Bose–Hubbard model on the square tube at fixed chemical potential: moment bootstrap

Each site of the infinite square tube (four legs, joined by a ring of rungs at every step) holds any number of bosons, n = b†b. A site has 2 leg bonds and 2 rung bonds.
H = −Σ_leg (b_i†b_j + h.c.) − 2 Σ_rung (b_i†b_j + h.c.) + 10 Σ n_i(n_i − 1) − 7 Σ n_i.
Bound e, the lowest energy per site over all particle numbers.

Bounds and proved ranges are rounded outwards (lower ends down, upper ends up). Gaps come from the rounded bounds.

For a first lower bound, dropping (b_i − b_j)†(b_i − b_j) ≥ 0 from every bond leaves 10n(n − 1) − 13n on each site. For n = 0, 1, 2, … this convex function starts 0, −13, −6, 21, so e ≥ −13.

Trial states give the upper bounds −7.934 from a mean-field product with ⟨n⟩ = 1.01 and |⟨b⟩| = 0.76; −8.176 from a product of clusters of 4 sites; −8.144, −8.235, −8.283 and −8.298 from matrix-product states of bond dimension 2, 4, 8 and 12.

The bootstrap works with the moments of a large periodic lattice's ground state, which stays a ground state when averaged over the space group, complex conjugation and the global phase. Let 1 be a neighbour of site 0 across a leg bond and 2 be a neighbour across a rung bond, and average over the choices. Then
e = −7⟨n⟩ + 10⟨b†²b²⟩ − 2⟨b₀†b₁⟩ − 4⟨b₀†b₂⟩.
Minimizing this under constraints that the ground state obeys gives a lower bound. For any operators O, the matrix ⟨O†O′⟩ is positive (positivity), and ⟨[H, O]⟩ = 0 (stationarity). As no O can lower the energy, the matrix G(O, O′) = ½⟨O†[H, O′] + O′†[H, O]⟩ is positive too (stability). For example,
G(b, b) = 7⟨n⟩ − 20⟨b†²b²⟩ + 2⟨b₀†b₁⟩ + 4⟨b₀†b₂⟩
G(b†, b†) = −7 + 33⟨n⟩ + 20⟨b†²b²⟩ − 2⟨b₀†b₁⟩ − 4⟨b₀†b₂⟩
G(n, n) = 2⟨b₀†b₁⟩ + 4⟨b₀†b₂⟩
G(b², b²) = −6⟨b†²b²⟩ − 40⟨b†³b³⟩ + 4⟨b₀†²b₀b₁⟩ + 8⟨b₀†²b₀b₂⟩
G(b†b², b†b²) = −13⟨b†²b²⟩ − 53⟨b†³b³⟩ − 20⟨b†⁴b⁴⟩ + 4⟨b₀†²b₀b₁⟩ + 8⟨b₀†²b₀b₂⟩ + 2⟨b₀†³b₀²b₁⟩ + 4⟨b₀†³b₀²b₂⟩
G(b†², b†²) = 12 + 264⟨n⟩ + 246⟨b†²b²⟩ + 40⟨b†³b³⟩ − 8⟨b₀†b₁⟩ − 16⟨b₀†b₂⟩ − 4⟨b₀†²b₀b₁⟩ − 8⟨b₀†²b₀b₂⟩
G(b, b†b²) = −13⟨b†²b²⟩ − 20⟨b†³b³⟩ + 2⟨b₀†²b₀b₁⟩ + 4⟨b₀†²b₀b₂⟩

The first rung is positivity for the operators 1, b₀², b₀³, and b, b† and n on site 0 and its 4 neighbours. Later rungs add stationarity and stability, which grow with the moments in use, and these groups of operators with their adjoints (not counting any that the first rung has):
hops (8 operators): b_i†b_j, n_j on bonds at site 0
far (46 operators): b within four steps
two-step (26 operators): b_i†b_k for two-step paths that contain site 0
cubics (42 operators): b_i, n_i b_i, n_i b_j, b_i†b_j² on the hops' bonds
pairs (17 operators): b_i², b_i b_j there
quartics (25 operators): b_i†²b_i², b_i†²b_i b_j, n_i n_j there
integers: ⟨O†(n₀ − m)(n₀ − m − 1)O′⟩ is positive, for m = 0…3 and O of degree 2 or less
Each dual certificate is checked in interval arithmetic. Its residual is controlled by a priori bounds ⟨b†ᵏbᵏ⟩ ≤ 1.7, 1.1, 0.52, 0.36, … for k = 1, 2, …, which follow from G(bᵏ, bᵏ) ≥ 0.

Each row keeps the earlier constraints. Where there was a choice, the first column shows the gap that each candidate would leave, and the best was taken. Gaps to −8.298 are relative to the size of the best trial state's hopping energy, which is 3.46.
gap if added | added | moments | largest matrix | e ≥ | gap | seconds (other candidates excluded)
– | first rung | 13 | 6 | −13.226 | 142% | 0.02
– | stationarity and stability | 21 | 6 | −13.226 | 142% | 0.02
hops 28%, far 142%, two-step 82%, cubics 32%, pairs 142%, quartics 115%, integers 136% | hops | 95 | 14 | −9.265 | 28% | 0.05
far 28%, two-step 22%, cubics 20%, pairs 24%, quartics 17%, integers 28% | quartics | 224 | 39 | −8.877 | 17% | 0.1
far 17%, two-step 12%, cubics 14%, pairs 16%, integers 15% | two-step | 450 | 65 | −8.714 | 12% | 0.4
far 12%, cubics 9.0%, pairs 11%, integers 11% | cubics | 678 | 65 | −8.611 | 9.0% | 0.9
far 6.1%, pairs 8.9%, integers 8.8% | far | 1072 | 65 | −8.510 | 6.1% | 4
pairs 5.8%, integers 5.8% | integers | 1092 | 65 | −8.497 | 5.8% | 4
– | pairs | 1092 | 65 | −8.496 | 5.7% | 5
The last rung has 134 stationarity equations. Its gap is 20% without stability, 10% without cubics, 9.8% without hops, 9.0% without quartics, 8.8% without far, 8.1% without two-step, 5.9% without stationarity, 5.8% without integers and 5.8% without pairs.

Some optimal moments of the first and last rungs follow. They are uncertified, and quantities at an optimum use their unrounded values. Extremizing a moment on the last rung, with the energy held below the best trial state's, proves a range for it. A dash marks a first-rung moment that isn't in e, or a range that wasn't calculated.
moment | first rung | last rung | proved range
⟨n⟩ | 1.15 | 1.02 | 0.93 to 1.11
⟨b†²b²⟩ | 0.17 | 0.23 | 0.11 to 0.35
⟨b₀†b₁⟩ | 1.15 | 0.56 | 0.30 to 0.71
⟨b₀†b₂⟩ | 1.150 | 0.637 | –
⟨n₀n₁⟩ | – | 1.015 | –
⟨b†³b³⟩ | – | 0.014 | –
At the last optimum, G(b, b†b²)² ≤ G(b, b) G(b†b², b†b²) reads 1.02² ≤ 6.18 × 1.01. The bounds leave open whether the density is exactly 1. In all, −8.496 ≤ e ≤ −8.298. Fitted to the last rung's moments, the operator A ≈ b₀ + 2.8n₀b₀ − 0.4 Σ_leg b_j − 0.66 Σ_rung b_j + 0.061n₀ Σ_leg b_j + 0.045n₀ Σ_rung b_j − 0.29 Σ_leg n_j b_j − 0.33 Σ_rung n_j b_j has ⟨A†A⟩ = 0.0060 before rounding, against 1.0 for its first term alone, so its square is a nearly tight constraint.

With stationarity, stability, hops, quartics and two-step added, at other chemical potentials:
coefficient of Σ n | e ≥ | trial state's e | ⟨n⟩
3 | −0.80 | −0.66 | 0.26 to 0.56
−2 | −4.13 | −3.71 | 0.59 to 0.97
−12 | −14.23 | −13.83 | 1.02 to 1.42
−17 | −21.18 | −20.67 | 1.28 to 1.70